A local average in the attractive lattice gas on a two-dimensional net with coordination 2 and 5

The infinite net has sites A, B and C in each cell (x,y). The bonds are A–A(0,1), A–B, A–C(−1,−1), A–C(−1,1), B–C, C–C(0,1) and their translates, where a bare letter means cell 0. Each site holds n = 0 or 1 particles. The Boltzmann weight has a factor 3^(nᵢnⱼ) for each bond and (1/10)^nᵢ for each site. Bound ⟨nᵢ⟩ on site C, averaged over the lattice's symmetries, in any periodic Gibbs state.

Bounds are rounded outwards (lower ones down, upper ones up), and the gaps between them come from the printed numbers.

Averaging over lattice symmetries keeps a state Gibbs. In a Gibbs state any finite set of free sites has Boltzmann probabilities given its boundary (the Dobrushin–Lanford–Ruelle equations), but the boundary's distribution is unknown. So any quantity's average lies between its least and greatest conditional mean, and terms that average to zero by symmetry may be added to it first. The tables give these conditional means, with one boundary state for each distinct row of means, and in each ⟨X⟩ is the wanted average.

Let site 0 = A be free, with the boundary 1 = A(0,1), 2 = A(0,−1), 3 = B, 4 = C(−1,−1), 5 = C(−1,1). Take X = n₀ and Y = (n₁ + n₂ + n₄ + n₅)/4. By symmetry ⟨X⟩ = ⟨Y⟩.
boundary | odds 0:1 | X | Y | X + (4/3)(X − Y) | X + (2/5)(X − Y)
00000 | 10:1 | 1/11 | 0 | 0.212 | 0.127
00001 | 10:3 | 3/13 | 1/4 | 8/39 | 0.223
00011 | 10:9 | 9/19 | 1/2 | 0.439 | 0.463
00100 | 10:3 | 3/13 | 0 | 0.538 | 0.323
00101 | 10:9 | 9/19 | 1/4 | 0.772 | 0.563
00111 | 10:27 | 27/37 | 1/2 | 1.036 | 0.822
01011 | 10:27 | 27/37 | 3/4 | 0.703 | 0.722
01111 | 10:81 | 81/91 | 3/4 | 1.077 | 123/130
11011 | 10:81 | 81/91 | 1 | 0.744 | 0.846
11111 | 10:243 | 243/253 | 1 | 0.908 | 0.945
X + (4/3)(X − Y) is least at 00001, so ⟨X⟩ ≥ 8/39. X + (2/5)(X − Y) is greatest at 01111, so ⟨X⟩ ≤ 123/130.

Let sites 0 = A and 1 = B be free, with the boundary 2 = A(0,1), 3 = A(0,−1), 4 = C(−1,−1), 5 = C(−1,1), 6 = C. Take X = n₀, Y = (n₂ + n₃)/2, V = (n₄ + n₅)/2 and W = (n₂ + n₃ + n₄ + n₅ + n₆)/5. By symmetry ⟨X⟩ = ⟨Y⟩, ⟨X⟩ = ⟨V⟩ and ⟨X⟩ = ⟨W⟩.
boundary | odds 00:01:10:11 | X | Y | V | W | X + (12/5)(X − Y) + (12/5)(X − V) + (8/5)(X − W) | X + (3/7)(X − Y) + (3/7)(X − V) + (1/6)(X − W)
00000 | 100:10:10:3 | 13/123 | 0 | 0 | 0 | 0.782 | 0.214
00001 | 100:30:10:9 | 19/149 | 0 | 0 | 1/5 | 0.624 | 0.225
00010 | 100:10:30:9 | 39/149 | 0 | 1/2 | 1/5 | 0.417 | 0.282
00011 | 100:30:30:27 | 57/187 | 0 | 1/2 | 2/5 | 1943/4675 | 0.336
00110 | 100:10:90:27 | 117/227 | 0 | 1 | 2/5 | 0.774 | 0.548
00111 | 100:30:90:81 | 171/301 | 0 | 1 | 3/5 | 0.844 | 0.621
01000 | 100:10:30:9 | 39/149 | 1/2 | 0 | 1/5 | 0.417 | 0.282
01001 | 100:30:30:27 | 57/187 | 1/2 | 0 | 2/5 | 1943/4675 | 0.336
01010 | 100:10:90:27 | 117/227 | 1/2 | 1/2 | 2/5 | 0.774 | 0.548
01011 | 100:30:90:81 | 171/301 | 1/2 | 1/2 | 3/5 | 0.844 | 0.621
01110 | 100:10:270:81 | 351/461 | 1/2 | 1 | 3/5 | 1.074 | 0.798
01111 | 100:30:270:243 | 513/643 | 1/2 | 1 | 4/5 | 1.024 | 0.838
11000 | 100:10:90:27 | 117/227 | 1 | 0 | 2/5 | 0.774 | 0.548
11001 | 100:30:90:81 | 171/301 | 1 | 0 | 3/5 | 0.844 | 0.621
11010 | 100:10:270:81 | 351/461 | 1 | 1/2 | 3/5 | 1.074 | 0.798
11011 | 100:30:270:243 | 513/643 | 1 | 1/2 | 4/5 | 1.024 | 0.838
11110 | 100:10:810:243 | 0.9054 | 1 | 1 | 4/5 | 0.620 | 0.842
11111 | 100:30:810:729 | 0.92211 | 1 | 1 | 1 | 0.424 | 0.8424
X + (12/5)(X − Y) + (12/5)(X − V) + (8/5)(X − W) is least at 00011 and 01001, so ⟨X⟩ ≥ 1943/4675. X + (3/7)(X − Y) + (3/7)(X − V) + (1/6)(X − W) is greatest at 11111, so ⟨X⟩ ≤ 0.8424.

Using every such identity gives a linear program for the boundary states' probabilities. Each row below adds one set of free sites, which replaces any that it contains. Gaps are relative to |⟨nᵢ⟩|, which is 0.717 at the Monte Carlo estimate.
region added | unknowns | ⟨nᵢ⟩ ≥ | ⟨nᵢ⟩ ≤ | gap | time
each single site | 23 | 0.317 | 0.844 | 74% | 0.01 s
A, B | 20 | 0.418 | 0.840 | 59% | <0.01 s
A, A(0,1) | 156 | 0.610 | 0.783 | 24% | 0.04 s
C(−1,−1), A | 292 | 0.610 | 0.782 | 24% | 0.1 s
C(−1,0), A, A(0,1) | 276 | 0.627 | 0.764 | 19% | 0.1 s
A, B, C | 332 | 0.635 | 0.758 | 17% | 0.1 s
C(−1,0), A, C(−1,1), A(0,1) | 152 | 0.635 | 0.758 | 17% | 0.03 s
B(−1,0), C(−1,0), A, C(−1,1), A(0,1) | 332 | 0.656 | 0.750 | 13% | 0.2 s
B(−1,0), C(−1,0), A, B(−1,1), C(−1,1), A(0,1) | 212 | 0.656 | 0.750 | 13% | 0.1 s
B(−1,0), C(−1,0), A, B, B(−1,1), C(−1,1), A(0,1) | 332 | 0.657 | 0.749 | 13% | 0.7 s

In row 9, the range is [0.153, 0.904] from one region and its own symmetries alone, [0.567, 0.803] with identities between single sites and [0.636, 0.755] with those between pairs. With the weight 3^(nᵢnⱼ) changed to w^(nᵢnⱼ), row 9 gives [0.114, 0.116] at w = 3/2, [0.157, 0.164] at w = 2, [0.992, 0.993] at w = 5 and [0.999, 1.000] at w = 8.